Exactly solvable pieces for the spin-1/2 Heisenberg model on a six-coordinated hexagonal net, J = (1/2, 1, 1)

Spins 1/2 sit on an infinite six-coordinated hexagonal net. Its 3D cell has six sites (A1 to A6), and A4(1,0,−1) is A4 shifted by (1,0,−1) cells. Each cell's 18 bonds form three symmetry classes:
class 1, J₁ = 1/2: A1–A2, A1–A4(1,0,−1), A2–A4(1,0,0), A3–A5(0,0,−1), A3–A6, A5–A6 (making chains)
class 2, J₂ = 1: A1–A2(1,1,0), A1–A4(1,1,−1), A2–A4, A3–A5(0,−1,−1), A3–A6(−1,−1,0), A5–A6(−1,0,0) (making chains)
class 3, J₃ = 1: A1–A3, A1–A3(0,0,1), A2–A6(0,−1,0), A2–A6(0,−1,1), A4–A5, A4–A5(0,0,1) (making chains)
H = Σ J Sᵢ·Sⱼ counts each bond once, with ħ = 1. Bound the ground-state energy per site, e.

Decimal bounds are rounded outwards (lower ones down, upper ones up). Gaps and percentages come from the printed numbers.

Let cₖ be the mean of ⟨S·S⟩ over class k. The classes have 1, 1 and 1 bonds per site, so e = (1/2)c₁ + c₂ + c₃. An operator inequality on a small piece, averaged over its symmetry copies, constrains c₁, c₂ and c₃ in any state. Minimizing e under such constraints gives a lower bound. A piece's sites are numbered as listed, and a sum of spins shares its letter with its quantum number.

Single bonds allow −3/4 ≤ c₁, c₂, c₃ ≤ 1/4, so e ≥ −15/8, with the optimum c = (−3/4, −3/4, −3/4).

Stars.
(a) On the four-arm star {A1, A3, A3(0,0,1), A2(1,1,0), A4(1,1,−1)}, K = S₂+S₃+S₄+S₅ and T = S₁+K give S₁·K = (1/2)T(T+1) − (1/2)K(K+1) − 3/8, with minimum −3/2 at (K, T) = (2, 3/2) (next −1 at (1, 1/2), then 0 at (0, 1/2)). Its bonds 1–4, 1–5 (class 2) and 1–2, 1–3 (class 3) give 2c₂ + 2c₃ ≥ −3/2, which the last optimum's −3 violates.
(b) On the six-arm star {A1, A2, A3, A3(0,0,1), A2(1,1,0), A4(1,0,−1), A4(1,1,−1)}, K = S₂+…+S₇ and T = S₁+K give S₁·K = (1/2)T(T+1) − (1/2)K(K+1) − 3/8, with minimum −2 at (K, T) = (3, 5/2) (next −3/2 at (2, 3/2), then −1 at (1, 1/2)). Its bonds 1–2, 1–6 (class 1), 1–5, 1–7 (class 2) and 1–3, 1–4 (class 3) give 2c₁ + 2c₂ + 2c₃ ≥ −2, which the last optimum's −9/2 violates.
By (a) and (b), e = (1/4)(2c₂ + 2c₃) + (1/4)(2c₁ + 2c₂ + 2c₃) ≥ −3/8 − 1/2 = −7/8, now at c = (−1/4, −1/2, −1/4).

Trial states give upper bounds.
Point the spins in a plane, with A1 at 0°, A2 at 140°, A3 at 145°, A4 at 285°, A5 at 70°, A6 at 285°, and turn them by 0°, 0° and 70° per cell along the three axes. Then c₁ = (1/12)cos 140° + (1/6)cos 145°, c₂ = (1/12)cos 140° + (1/6)cos 145° and c₃ = (1/4)cos 145°, so e ≤ −0.5053.
Put A3, A4 and A6 down and A1, A2 and A5 up in every cell. Then 4 of 6, 4 of 6 and 6 of 6 bonds are antiparallel, so c = (−1/12, −1/12, −1/4) and e ≤ −3/8 = −0.375.
On each antiparallel bond of class 2 or 3, with i up and j down, now apply exp(−2iθ SˣᵢSʸⱼ), and write s = sin θ, u = cos θ. These gates commute, and a partner of spin S shortens a site's mean spin by u^(2S). Summing 2S over a site's partners gives m = 3 (A1, A2, A3, A6) and 4 (A4, A5). With g = uᵐ⁻¹, a gated bond's ⟨S·S⟩ is multiplied by gᵢgⱼ + s(gᵢ + gⱼ), and any other's by u^(2S) for each partner that its ends don't share:
  c₁ = (1/12)u⁶ − (1/6)u⁷
  c₂ = −(1/6)u⁵ + (1/12)u⁶ − (1/6)su² − (1/6)su³
  c₃ = −(1/6)u⁴ − (1/12)u⁶ − (1/3)su² − (1/6)su³
At s = 0.33, c ≈ (−0.0524, −0.1612, −0.3356) and e ≤ −0.5230.
Or isolate the bonds {A1, A3}, {A2, A4} and {A5, A6(−1,0,0)}, repeated in every cell. Rotation-averaged ground states make all other bonds vanish. So e ≤ (−3 × 3/4)/6 = −3/8 = −0.375.

Each row keeps the pieces above it, except in the last column. Gaps run from the exact fractions above to the −0.5230 of the gated state, relative to its magnitude.
pieces added | inequalities kept for these pieces (the strongest for each left side) | e ≥ | gap | e ≥ from these and single bonds
single bonds | 6 | −1.8750 | 259% | −1.8750
stars | 16 | −0.8750 | 67% | −0.8750
Of the inequalities kept in all rows together, 14 aren't printed above, as no bound in the table needs them.

So −0.8750 ≤ e ≤ −0.5230. The gated state leaves slack 0.5064 in (a) and 0.9016 in (b). Multiplied by 1/4 and 1/4, that is 36% and 64% of the gap of 0.3520.

Varying J₁ alone also uses:
  2c₁ + 2c₃ ≥ −3/2, from equal weights on the four-arm star {A1, A2, A3, A3(0,0,1), A4(1,0,−1)}
  2c₁ + 2c₂ ≥ −3/2, from equal weights on the four-arm star {A1, A2, A2(1,1,0), A4(1,0,−1), A4(1,1,−1)}
The bound is then a broken line:
J₁ | optimal c | e ≥
0 to 1 | (−1/4, −1/2, −1/4) | −3/4 − (1/4)J₁
1 to 2 | (−1/2, −1/4, −1/4) | −1/2 − (1/2)J₁